Consistent marginals for the spin-(½, 1) XX comb with single-ion anisotropy

Each cell n ∈ ℤ has spins aₙ and bₙ of lengths ½ and 1 (ħ = 1), and

H = Σₙ [aˣₙaˣₙ₊₁ + aʸₙaʸₙ₊₁ + 0.75 (aˣₙbˣₙ + aʸₙbʸₙ) − (bᶻₙ)²].

Bound the ground-state energy per cell, e, by requiring a cluster's density matrix to look translation invariant.

Gaps and percentages come from the printed, rounded numbers, unless stated otherwise.

On the consecutive sites a₁, b₁, a₂, b₂, a₃ (written a₁…a₃), sharing each term equally among its copies gives

K = (1/2) (aˣ₁aˣ₂ + aʸ₁aʸ₂ + aˣ₂aˣ₃ + aʸ₂aʸ₃) + (3/8) (aˣ₁bˣ₁ + aʸ₁bʸ₁ + aˣ₂bˣ₂ + aʸ₂bʸ₂) − (1/2) [(bᶻ₁)² + (bᶻ₂)²],

whose translates add up to H. The sectors of K begin at −1.484 for total Sᶻ = ±½ (18 states), −1.4848 for ±3/2 (12), −1.414 for ±5/2 (5) and −1 for ±7/2 (1). So e ≥ −1.4848 (bounds are verified and rounded outwards). Averaged over translations, the true state has the same reduced density matrix (marginal) on a₁b₁a₂ and a₂b₂a₃, and minimizing ⟨K⟩ under that condition raises the bound to −1.4653. To see what matters, each row below requires one more operator to have the same mean on all its copies in the cluster. Each was picked for its gain and simplicity, from up to 13 tried at that step.

operator | copies' means in the previous optimal density matrix | e ≥ | part of the full gain so far | lost if only this row is dropped (from unrounded values)
aᶻₙbᶻₙ | −0.27, −0.04 | −1.4713 | 69% | 11%
{aₙ·bₙ, bₙ·aₙ₊₁} (anticommutator) | −0.43, −0.64 | −1.4693 | 79% | 0.4%
bᶻₙaᶻₙ₊₁ | −0.087, −0.162 | −1.4682 | 85% | 0.5%
aˣₙbˣₙ + aʸₙbʸₙ | −0.346, −0.290 | −1.4670 | 91% | 13%
bˣₙaˣₙ₊₁ + bʸₙaʸₙ₊₁ | 0.220, 0.254 | −1.4658 | 97% | 7%
aᶻₙaᶻₙ₊₁ | −0.081, −0.089 | −1.4656 | 98% | 1%

The multipliers of these conditions add terms that cancel between translates. Rounded, they give the certificate

K′ = 0.5 (aˣ₁aˣ₂ + aʸ₁aʸ₂) + 0.5 (aˣ₂aˣ₃ + aʸ₂aʸ₃) + 0.25 (aˣ₁bˣ₁ + aʸ₁bʸ₁) + 0.5 (aˣ₂bˣ₂ + aʸ₂bʸ₂) − 0.5 (bᶻ₁)² − 0.5 (bᶻ₂)² − 0.05 aᶻ₁bᶻ₁ + 0.05 aᶻ₂bᶻ₂ − 0.1 (bˣ₁aˣ₂ + bʸ₁aʸ₂) + 0.1 (bˣ₂aˣ₃ + bʸ₂aʸ₃) + 0.05 aᶻ₁aᶻ₂ − 0.05 aᶻ₂aᶻ₃.

The multiplier of {aₙ·bₙ, bₙ·aₙ₊₁} rounds to zero. The multiplier of bᶻₙaᶻₙ₊₁ rounds to zero. The sectors of K′ begin at −1.4662 for total Sᶻ = ±½, −1.4666 for ±3/2, −1.451 for ±5/2 and −1 for ±7/2. So e ≥ −1.4666. The last row's −1.4656 uses the multipliers before rounding, and the full −1.4653 uses all the conditions, in separate certificates.

Matrix-product states of bond dimension χ give e ≤ −1.424 (χ = 2), −1.430 (χ = 4) and −1.431 (χ = 8 to 32). The best product state found has −1.3750, so the correlation energy is about 0.0560. The table's three lower bounds impose no condition, equal means for the terms of H, and equal marginals. The gap from the third to −1.431 is given relative to the correlation energy.

best cluster tried of each length | states | no condition | terms of H | marginals | gap | time
a₁b₁a₂ | 12 | −1.596 | −1.596 | −1.596 | 295% | 0.04 s
a₁…b₂ | 36 | −1.580 | −1.580 | −1.580 | 266% | 0.07 s
a₁…a₃ | 72 | −1.4848 | −1.471 | −1.4653 | 61% | 0.1 s
b₁…a₄ | 216 | −1.526 | −1.471 | −1.460 | 52% | 0.2 s
a₁…a₄ | 432 | −1.479 | −1.459 | −1.455 | 43% | 0.8 s

Hence −1.455 ≤ e ≤ −1.431. The lower bound comes from the marginals on a₁…a₄, by a separate certificate that is not printed. On a₁…a₄, operators outside H close 14% of the gap left at −1.459.

uncertified mean | optimum on 5 spins | on 7 | trial state
aˣₙaˣₙ₊₁ + aʸₙaʸₙ₊₁ | −0.319 | −0.312 | −0.287
aˣₙbˣₙ + aʸₙbʸₙ | −0.313 | −0.296 | −0.328
(bᶻₙ)² | 0.912 | 0.920 | 0.899
aᶻₙbᶻₙ | −0.132 | −0.114 | −0.113
{aₙ·bₙ, bₙ·aₙ₊₁} | −0.550 | −0.618 | −0.614
bᶻₙaᶻₙ₊₁ | −0.063 | 0.049 | 0.015
bˣₙaˣₙ₊₁ + bʸₙaʸₙ₊₁ | 0.230 | 0.221 | 0.265
aᶻₙaᶻₙ₊₁ | −0.086 | −0.093 | −0.068

The optimum has entropy 1.82 bits on a₁…a₃ but 2.16 on a₁b₁a₂, a drop that no translation-invariant state can have. On a₁…a₄ the drop is 0.99 bits.

With coefficient g on O = (bᶻₙ)², equal marginals within a₁…a₄ and freshly optimized trial states with χ ≤ 16 give:

g | e ≥ | e ≤ | product state | gap | ⟨O⟩ at the optimum | in the trial state
−0.25 | −0.8547 | −0.8460 | −0.7703 | 11% | 0.598 | 0.603
−0.5 | −1.0250 | −1.0149 | −0.9507 | 16% | 0.761 | 0.743
−1 | −1.455 | −1.431 | −1.3750 | 43% | 0.920 | 0.899
−1.5 | −1.927 | −1.899 | −1.839 | 47% | 0.961 | 0.955
−2 | −2.412 | −2.381 | −2.318 | 49% | 0.976 | 0.972